Stability against breakup of π⁺ π⁺ p̄ μ⁻

Four point charges move in continuous three-dimensional space, with H = Σ pᵢ²/2mᵢ + Σᵢ<ⱼ qᵢqⱼ/rᵢⱼ and ħ = 1. Particles 1 to 4 are p̄, π⁺, π⁺, μ⁻, with charges −1, +1, +1, −1 and masses 8.88, 1.321, 1.321, 1 in muon masses, so that energies are in muonic hartree. Only Coulomb forces act, and nothing decays. E is the bottom of the spectrum, at zero total momentum, with identical particles symmetric in space. Labels such as 12 name groups of particles. Is there a bound state, and by how much?

All bounds are rounded outwards (lower ones down, upper ones up), with T and the required −V rounded up. Percentages come from the printed numbers and, except the first trial function's, are rounded down.

By the HVZ theorem the continuum starts at the lowest breakup into two fragments. A trial energy proves binding only against lower bounds on those. A fragment with no attraction counts as 0, and a pair with attraction −g/r and ν = 1/mᵢ + 1/mⱼ has −g²/(2ν). Triples are bounded below by a verified local energy (Barta) or by their pairs. Upper bounds come from Gaussians or from their own breakups. Rounded outwards:
12 (p̄ π⁺), 13: g = 1, ν = 1/8.88 + 1/1.321, energy [−0.57497, −0.57496]
24 (π⁺ μ⁻), 34: g = 1, ν = 1/1.321 + 1, energy [−0.28458, −0.28457]
123 (p̄ π⁺ π⁺): [−0.60629, −0.60305], at least 4.8% below its pair 12
124 (p̄ π⁺ μ⁻), 134: [−0.57574, −0.57496], not shown to be below its pair 12
234 (π⁺ π⁺ μ⁻): [−0.30100, −0.29912], at least 5.1% below its pair 24

The breakups, up to symmetry, are:
fragments | their charges | energy
12 + 34 | 0, 0 | [−0.85955, −0.85953]
123 + 4 | +1, −1 | [−0.60629, −0.60305]
124 + 3 | −1, +1 | [−0.57574, −0.57496]
234 + 1 | +1, −1 | [−0.30100, −0.29912]
14 + 23 | −2, +2 | 0
The lowest is 12 + 34.

A first trial function is exp(−Σ aᵢⱼrᵢⱼ²), with a₁₂ = a₁₃ = 0.17, a₂₄ = a₃₄ = 0.038 and the rest zero. Its kinetic energy is (3/2)Σaν ≈ (3/2)(2 × 0.17 × 0.8696 + 2 × 0.038 × 1.757) ≈ 0.644. Each ⟨1/r⟩ is √(8/(πΩ)), where Ω is the pair's resistance in a network of conductances aᵢⱼ: Ω₁₂ = Ω₁₃ = 5.345, Ω₁₄ = 16.10, Ω₂₃ = 9.615, Ω₂₄ = Ω₃₄ = 15.56. The potential energy is −2 × 0.6902 + 0.3977 + 0.5146 − 2 × 0.4045 ≈ −1.277. The total, about −0.633, is 26% short of −0.85955.

Sums of such Gaussians, symmetrized and with every aᵢⱼ locally optimized as a random search adds terms, under a growing cap on their widths, give in ball arithmetic the upper bounds U. Margins are relative, and rounded down.
Gaussians | U | margin below −0.85955 | seconds
1 | −0.740 | −14.0% | 0.02
3 | −0.844 | −1.81% | 0.07
8 | −0.878 | 2.14% | 0.2
20 | −0.89213 | 3.79% | 0.9
60 | −0.89484 | 4.10% | 2.6
200 | −0.89505 | 4.13% | 13

U first passes −0.85955 with eight Gaussians. The system is bound, by at least 0.0355. A separate splitting of H into triples gives E ≥ −1.0174, so the binding energy is at most 0.158.

In the last trial state (⟨1/r⟩ is rounded so as to raise the energy, and ⟨r⟩ is uncertified):
pairs | qᵢqⱼ | ⟨1/r⟩ | ⟨r⟩ | ⟨r⟩ of the pair alone
12, 13 | −1 | 0.81850 | 2.13 | 1.30
14 | +1 | 0.37388 | 3.48 | –
23 | +1 | 0.40797 | 3.28 | –
24, 34 | −1 | 0.46747 | 3.16 | 2.64
Its potential energy is thus V ≤ −1.7900, and its kinetic energy is found to be T ≤ 0.73781/m₁ + 0.42407/m₂ + 0.42407/m₃ + 0.16995/m₄. For other masses the same state, best dilated, gives E ≤ −V²/(4T). That proves binding if it's below each breakup whose fragments don't have opposite charges, since a 1/r tail binds any that do. For example:
change | T | E ≤ | those breakups ≥ | verdict
m₁ × 0.8 | 0.91586 | −0.8746 | −0.8416 (12 + 34) | bound
m₁ × 1.25 | 0.87847 | −0.9118 | −0.8749 (12 + 34) | bound
m₂ × 0.8 | 0.97534 | −0.8212 | −0.8319 (13 + 24) | undecided
m₂ × 1.25 | 0.83088 | −0.9640 | −0.9808 (12 + 34) | undecided
m₄ × 0.8 | 0.93757 | −0.8543 | −0.8241 (12 + 34) | bound
m₄ × 1.25 | 0.86110 | −0.9302 | −0.8961 (12 + 34) | bound
m₂ and m₃ × 0.8 | 1.0556 | −0.7588 | −0.7292 (12 + 34) | bound
m₂ and m₃ × 1.25 | 0.76668 | −1.0447 | −1.0076 (12 + 34) | bound
At the original masses it's enough that −V ≥ 1.7543 > √(4 × 0.89509 × 0.85955). The repulsions add up to at most 0.7819 and can only raise thresholds, so they could all be 4.5% stronger.

Suppose that only one level of the trial state's symmetry lay below ρ = −0.85955, which isn't proved. With the state's variance of 0.0168 and ρ − U ≥ 0.0355, Temple's inequality would give E ≥ −0.8950594 − 0.0168/0.0355 ≥ −1.369, no better than −1.0174. A further calculation, which weights the residual by the inverse kinetic energy (Lehmann and Goerisch), would give −0.895536. Without the hypothesis, this shows only that some level lies between that value and ρ.